Lowest level of a polyomino of 18 squares with attractive walls

· A B C · ·
· D E F · ·
G H I J · ·
K L M N O P
Q R · · · ·

In the union of these 18 unit squares, a particle has the energy ∫|∇ψ|² + ∮αψ², so that ∂ψ/∂n + αψ = 0 on the boundary. Here α = −2 on every wall. Bound the lowest eigenvalue λ, in the continuum. Where is the coarse lower bound's slack?

Bounds are rounded outwards (lower ones down, upper ones up). Gaps come from the printed bounds.

A constant ψ gives λ ≤ (−2×22)/18 = −22/9. Along a straight run of squares, the energy per unit probability is at least the lowest level of an interval with the same length and end coefficients.

direction | runs | length | α at the ends | level ≥
along x | ABC, DEF | 3 | −2, −2 | −4.0388
along x | GHIJ | 4 | −2, −2 | −4.0054
along x | KLMNOP | 6 | −2, −2 | −4.0001
along x | QR | 2 | −2, −2 | −4.2657
along y | ADHLR | 5 | −2, −2 | −4.0008
along y | BEIM, CFJN | 4 | −2, −2 | −4.0054
along y | GKQ | 3 | −2, −2 | −4.0388
along y | O, P | 1 | −2, −2 | −5.7570

No square's two runs are cheaper than O's, so slicing gives λ ≥ −9.7571.

From above, try a piecewise bilinear ψ with these corner values:

 ·  0  0  0  0  ·  ·
 ·  0  0  0  0  ·  ·
 0  0  0  0  0  ·  ·
 0  0  0  0  0  2 17
 0  0  0  0  0  2 17
 0  0  0  ·  ·  ·  ·

Summed over A to R, ∫|∇ψ|² = (0 + 0 + 0 + 0 + 0 + 0 + 0 + 0 + 0 + 0 + 0 + 0 + 0 + 0 + 24 + 1350 + 0 + 0)/6 = 229 and ∫ψ² = (0 + 0 + 0 + 0 + 0 + 0 + 0 + 0 + 0 + 0 + 0 + 0 + 0 + 0 + 48 + 3924 + 0 + 0)/36 = 331/3. The integral of ψ² is 1529/3 where α = −2. So λ ≤ −2371/331 ≤ −7.163.

Hersch's method gives each shared edge its own number p, and adds p∫ψ² over that edge to the energy on one side and −p∫ψ² on the other, which changes nothing in total. Each square then separates into intervals with these Robin coefficients at their ends (α at walls), and λ is at least the lowest square's level. The table gives each interval's two coefficients and its ground state, with rounded constants and coordinates measured within the square, and adds up the exact levels, each rounded down.

square | x ends: ground state | y ends: ground state | level ≥
A | (−2, −1.274): cosh(2.20(1−x) − 0.66) | (−1.408, −2): cosh(2.22y − 0.75) | −4.8208 − 4.9351 = −9.7559
B | (1.274, −2): cosh(2.02x + 0.74) | (−1.966, −2): cosh(2.39y − 1.2) | −4.0646 − 5.6905 = −9.7551
C | (2, −2): exp(2x) | (−1.999, −2): cosh(2.40y − 1.2) | −4.0000 − 5.7550 = −9.7550
D | (−2, −2.65): cosh(2.78x − 0.91) | (−1.425, 1.408): cosh(1.43(1−y) + 2.5) | −7.7206 − 2.0337 = −9.7543
E | (2.65, −1.886): sinh(1.87x + 0.88) | (−2.497, 1.966): cosh(2.50(1−y) + 1.1) | −3.4993 − 6.2552 = −9.7545
F | (1.886, −2): cosh(2.00x + 1.8) | (−2.393, 1.999): cosh(2.40(1−y) + 1.2) | −4.0088 − 5.7437 = −9.7525
G | (−2, −1.873): cosh(2.35(1−x) − 1.1) | (0.145, −2): cosh(2.06y + 0.071) | −5.5231 − 4.2334 = −9.7565
H | (1.873, −1.652): sinh(1.64x + 1.4) | (−2.648, 1.425): cosh(2.66(1−y) + 0.60) | −2.7027 − 7.0538 = −9.7565
I | (1.652, −2.479): cosh(2.49x + 0.80) | (−1.903, 2.497): sinh(1.89(1−y) + 0.99) | −6.1799 − 3.5762 = −9.7561
J | (2.479, −2): sinh(1.99x + 1.1) | (−2.405, 2.393): cosh(2.41(1−y) + 3.0) | −3.9677 − 5.7846 = −9.7523
K | (−2, −2.898): cosh(2.98x − 0.81) | (−0.627, −0.145): cosh(0.949(1−y) − 0.15) | −8.8560 − 0.8999 = −9.7559
L | (2.898, −3.608): cosh(3.61x + 1.1) | (1.996, 2.648): cos(1.81y − 0.84) | −13.0219 + 3.2653 = −9.7566
M | (3.608, −2.405): sinh(2.40x + 0.80) | (−2, 1.903): cosh(2.00(1−y) + 1.8) | −5.7456 − 4.0074 = −9.7530
N | (2.405, −2.405): exp(2.405x) | (−2, 2.405): sinh(1.99(1−y) + 1.2) | −5.7841 − 3.9723 = −9.7564
O | (2.405, −2.006): sinh(2.00x + 1.2) | (−2, −2): cosh(2.40y − 1.2) | −3.9970 − 5.7570 = −9.7540
P | (2.006, −2): sinh(2.00x + 3.2) | (−2, −2): cosh(2.40y − 1.2) | −3.9996 − 5.7570 = −9.7566
Q | (−2, −1.922): cosh(2.37(1−x) − 1.1) | (−2, 0.627): cosh(2.04(1−y) + 0.32) | −5.6087 − 4.1469 = −9.7556
R | (1.922, −2): cosh(2.00x + 1.9) | (−2, −1.996): cosh(2.40(1−y) − 1.2) | −4.0060 − 5.7490 = −9.7550

Hence λ ≥ −9.7566, set by L and P. Subdividing tightens this. Each row below uses the optimal p on its grid for the lower bound, and Rayleigh–Ritz with piecewise biquadratic functions for the upper one. Graded parts grow as 1:3:5:… from both ends.

parts per side | numbers p | functions | lower | upper | gap/(−upper) | time
1 | 25 | 95 | −9.7565 | −9.6864 | 0.72% | 10 ms
2 equal | 122 | 333 | −9.7561 | −9.7462 | 0.10% | 20 ms
4 graded | 532 | 1241 | −9.7560 | −9.7543 | 0.017% | 60 ms
8 graded | 2216 | 4785 | −9.75594 | −9.75581 | 0.0013% | 0.2 s
16 graded | 9040 | 18785 | −9.755925 | −9.755913 | 0.00012% | 1.2 s

With undivided squares, the best p makes all 18 levels equal, and their Lagrange multipliers act as probabilities. On the best trial state the 18 inequalities have a total slack of −9.755913 − (−9.7565) ≈ 0.00059. The shares, uncertified, are:

square | multiplier | trial probability | slack
P | 98.2% | 98.2% | 1.5%
O | 1.8% | 1.8% | 39.8%
N | <0.1% | <0.1% | 54.1%
J | <0.1% | <0.1% | 4.6%
the other 14 together | <0.1% | <0.1% | <0.1%